Sums of squares for a spin-½ chain with XIZ, ZIX, YY and X terms

Each site n ∈ ℤ has a spin ½, with Pauli matrices Xₙ, Yₙ, Zₙ, and

H = Σₙ [XₙZₙ₊₂ + ZₙXₙ₊₂ + 0.5 YₙYₙ₊₁ − Xₙ].

Bound the ground-state energy per site, e, by writing H as a constant plus squares.

Bounds are rounded outwards (lower ones down, upper ones up), but values after ≈ are rounded to the nearest. Gaps come from the printed numbers, unless stated otherwise.

Term by term, e ≥ −3.5. Anticommuting terms do better, with a term shared among its translates where that helps: (X₁Z₃ + 0.5Y₂Y₃ − X₃)² = 2.25 and (0.5Z₁X₃ + 0.5Z₃X₅)² = 0.5, so e ≥ −1.5 − √0.5 ≥ −2.208.

A square A†A has a nonnegative mean, and a Pauli string's lies in [−1, 1]. Write ≃ for equality once summed over translates.
A = 4 − 3X₂ + Y₁Y₂ + 3Z₂X₄ has A†A = 35 − 24X₂ + 8Y₁Y₂ + 24Z₂X₄ ≃ 35 − 24X₁ + 8Y₁Y₂ + 24Z₁X₃.
B = 4 + Y₂Y₃ + 3X₁Z₃ + 3X₃Z₅ has B†B = 35 + 8Y₂Y₃ + 24X₁Z₃ + 24X₃Z₅ ≃ 35 + 8Y₁Y₂ + 48X₁Z₃.
The summand of H is then ≃ (1/24) A†A + (1/48) B†B − 35/16, so e ≥ −35/16 ≈ −2.1875.

A better choice:
C = 12 − 6X₃ + 2Z₃ + 3Y₂Y₃ + 4Z₁X₃ + 6Z₃X₅ has C†C = 245 − 48Z₁ − 144X₃ + 48Z₃ + 24X₅ + 72Y₂Y₃ + 96Z₁X₃ + 144Z₃X₅ ≃ 245 − 120X₁ + 72Y₁Y₂ + 240Z₁X₃.
D = 6 − 3X₃ + Z₃ + Y₂Y₃ + 3X₁Z₃ + 2X₃Z₅ has D†D = 60 + 6X₁ − 36X₃ + 12Z₃ − 12Z₅ + 12Y₂Y₃ + 36X₁Z₃ + 24X₃Z₅ ≃ 60 − 30X₁ + 12Y₁Y₂ + 60X₁Z₃.
The summand of H is then ≃ (1/240) C†C + (1/60) D†D − 97/48, so e ≥ −97/48 ≈ −2.0208.

Matrix-product states of bond dimension χ give e ≤ −1.849 (χ = 2), −1.9247 (χ = 4) and −1.9257 (χ = 8 to 32). From its unrounded means, the best has ⟨C†C⟩ = 12.4 and ⟨D†D⟩ = 2.6. With their weights these contribute 0.0517 + 0.0433 = 0.0950, which up to rounding is its excess over −97/48. The best product state found has −1.7602, which puts the correlation energy at about 0.1655. Gaps to −1.9257 below are fractions of that.

A semidefinite program finds the best squares built from all strings, of limited length, in a window of sites, with leftover terms of H bounded by their size:

most factors | most sites spanned | window | strings | e ≥ | gap | time
1 | 1 | 4 | 13 | −2.50001 | 347% | 0.01 s
1 | 1 | 12 | 37 | −2.50001 | 347% | 0.02 s
2 | 2 | 4 | 40 | −2.285 | 217% | 0.02 s
2 | 2 | 10 | 112 | −2.194 | 162% | 0.3 s
2 | 3 | 6 | 100 | −1.957 | 19% | 0.2 s
3 | 3 | 4 | 112 | −2.285 | 217% | 0.1 s
3 | 3 | 6 | 208 | −1.956 | 18% | 2 s
2 | 3 | 10 | 184 | −1.9306 | 3.0% | 2 s

So −1.9306 ≤ e ≤ −1.9257. The lower bound comes from the row (2, 3, 10), by a separate certificate that is not printed. The row (2, 3, 6) falls from −1.957 to −1.958 when the squares may not use Zₙ anywhere. Dropping the identity, Xₙ, Yₙ, ZₙXₙ₊₂, XₙZₙ₊₂, ZₙZₙ₊₂ or XₙYₙ₊₂ alone widens its unrounded gap by under 2%. Other strings, which it uses no more than these, were not tested.

uncertified mean | best row's optimum | trial state
XₙZₙ₊₂ | −0.582 | −0.575
ZₙXₙ₊₂ | −0.582 | −0.575
YₙYₙ₊₁ | −0.130 | −0.124
Xₙ | 0.701 | 0.713